Weighted Anderson clusters for a spin-½ Heisenberg branched chain with five sites and two pendant spins per cell

Each cell n ∈ ℤ has spins aₙ, bₙ, cₙ, dₙ and fₙ of length ½ (ħ = 1), and

H = Σₙ [aₙ·bₙ + bₙ·dₙ + bₙ·cₙ + cₙ·fₙ + fₙ·cₙ₊₁].

Bound the ground-state energy per cell, e, by sharing each coupling among its copies in a finite cluster, equally and then optimally.

Gaps and percentage ranges come from the printed, rounded bounds, and the ranges are rounded outwards (lower ends down, upper ends up).

If the translates of K add up to H, then e is at least K's lowest level. All bounds are verified and rounded outwards. On the consecutive sites f₁, a₂, b₂, c₂, d₂, f₂ (written f₁…f₂), equal shares give

K = a₂·b₂ + b₂·d₂ + b₂·c₂ + c₂·f₂ + f₁·c₂.

The sectors of K begin at −(3 + 4√2)/4 ≈ −2.1642 for total spin 0 (5 multiplets), −2.063 for 1 (9), −1.031 for 2 (5) and 1.25 for 3 (1). So e ≥ −2.165.

On c₁…f₂, equal shares give

K = a₂·b₂ + b₂·d₂ + b₂·c₂ + (1/2) (c₁·f₁ + c₂·f₂) + f₁·c₂.

The sectors of K begin at −2.1232 for total spin 0 (14 multiplets), −2.1232 for 1 (28), −1.926 for 2 (20), −0.910 for 3 (7) and 1.25 for 4 (1). So e ≥ −2.124.

On average the two lowest multiplets have ⟨c₁·f₁⟩ = −0.51 and ⟨c₂·f₂⟩ = −0.45. To first order, moving part of a positive coupling to a copy with a higher mean raises the mean level. Optimizing and rounding gives

K = a₂·b₂ + b₂·d₂ + b₂·c₂ + 0.25 c₁·f₁ + 0.75 c₂·f₂ + f₁·c₂.

The sectors of K begin at −2.1163 for total spin 0, −2.1163 for 1, −1.942 for 2, −0.960 for 3 and 1.25 for 4. So e ≥ −2.117. These shares leave d₁ out altogether.

Matrix-product states of bond dimension χ give e ≤ −1.714 (χ = 2), −1.999 (χ = 4), −2.017 (χ = 8) and −2.018 (χ = 16 to 48). For 13 of the 34 clusters tried, picked by their results, the table has the lower bound with equal shares, that level's total spin, and the bound with optimized shares. A gap is the distance to −2.018 as a fraction of |e| ≈ 2.018.

cluster | spins | states | equal shares | total spin | gap | optimized | gap | time
f₁…f₂ | 6 | 64 | −2.165 | 0 | 7.3% | −2.165 | 7.3% | 0.02 s
d₁…f₂ | 7 | 128 | −2.165 | ½ | 7.3% | −2.165 | 7.3% | 0.02 s
c₁…f₂ | 8 | 256 | −2.124 | degenerate | 5.3% | −2.117 | 4.9% | 0.04 s
c₁…a₃ | 9 | 512 | −2.124 | degenerate | 5.3% | −2.117 | 4.9% | 0.04 s
a₁…f₂ | 10 | 1024 | −2.121 | 1 | 5.1% | −2.110 | 4.6% | 0.1 s
a₁…a₃ | 11 | 2048 | −2.121 | degenerate | 5.1% | −2.110 | 4.6% | 0.2 s
b₁…b₃ | 11 | 2048 | −2.372 | ½ | 18% | −2.117 | 4.9% | 0.1 s
c₁…c₃ | 11 | 2048 | −2.279 | degenerate | 13% | −2.074 | 2.8% | 0.2 s
d₁…d₃ | 11 | 2048 | −2.121 | degenerate | 5.1% | −2.110 | 4.6% | 0.2 s
f₁…f₃ | 11 | 2048 | −2.102 | ½ | 4.2% | −2.077 | 2.9% | 0.1 s
c₁…d₃ | 12 | 4096 | −2.125 | degenerate | 5.3% | −2.071 | 2.6% | 0.4 s
c₁…f₃ | 13 | 8192 | −2.083 | degenerate | 3.2% | −2.059 | 2.0% | 0.5 s
b₁…f₃ | 14 | 16384 | −2.175 | 1 | 7.8% | −2.059 | 2.0% | 2 s

So −2.059 ≤ e ≤ −2.018. The lower bound comes from the row c₁…f₃, whose shares are listed below. Optimized, c₁…c₃ already beats the −2.083 of 13 spins with equal shares. The cluster b₁…b₃, which cuts a₁·b₁, f₀·c₁ on the left and b₃·d₃, b₃·c₃, f₂·c₃ on the right, leaves an optimized gap of 0.099, which is 1.8 times the 0.056 of c₁…c₃, which cuts b₁·d₁, b₁·c₁, f₀·c₁ on the left and b₃·d₃, c₃·f₃ on the right. On c₁…c₃ optimizing gains 0.205. With the rest kept equal, reweighting aₙ·bₙ alone recovers 26% of the unrounded gain; bₙ·cₙ alone, 4%; cₙ·fₙ alone, 14%; fₙ·cₙ₊₁ alone, 7% (separate gains need not add up).

On c₁…f₃, the rounded shares below, listed from left to right, prove e ≥ −2.059. At the optimum, some state of the lowest level gives all copies of a term one mean. The means are uncertified.

term | copies' means at equal shares (averaged over several lowest states) | new shares | common mean at the optimum | trial state
aₙ·bₙ | −0.46, −0.47 | 0.63, 0.37 | −0.470 | −0.470
bₙ·dₙ | −0.46, −0.47 | 0.63, 0.37 | −0.470 | −0.470
bₙ·cₙ | −0.27, −0.25 | 0.63, 0.37 | −0.245 | −0.245
cₙ·fₙ | −0.54, −0.36, −0.46 | 0.14, 0.64, 0.22 | −0.433 | −0.417
fₙ·cₙ₊₁ | −0.42, −0.46 | 0.5, 0.5 | −0.441 | −0.417

The classical energy is −1.25, so fluctuations deepen it by 61.4 to 64.8%. Linear spin-wave theory gives −1.9549, above [−2.059, −2.018].

With coupling J on fₙ·cₙ₊₁, the cluster c₁…f₂ has these rounded best shares. The upper bounds use χ ≤ 16.

J | equal-share bound | shares of cₙ·fₙ | e ≥ | e ≤
0.25 | −1.910 | 1/12, 11/12 | −1.878 | −1.863
0.5 | −1.950 | 0.2, 0.8 | −1.929 | −1.888
1.5 | −2.389 | 0.4, 0.6 | −2.387 | −2.292
2 | −2.701 | 5/12, 7/12 | −2.700 | −2.625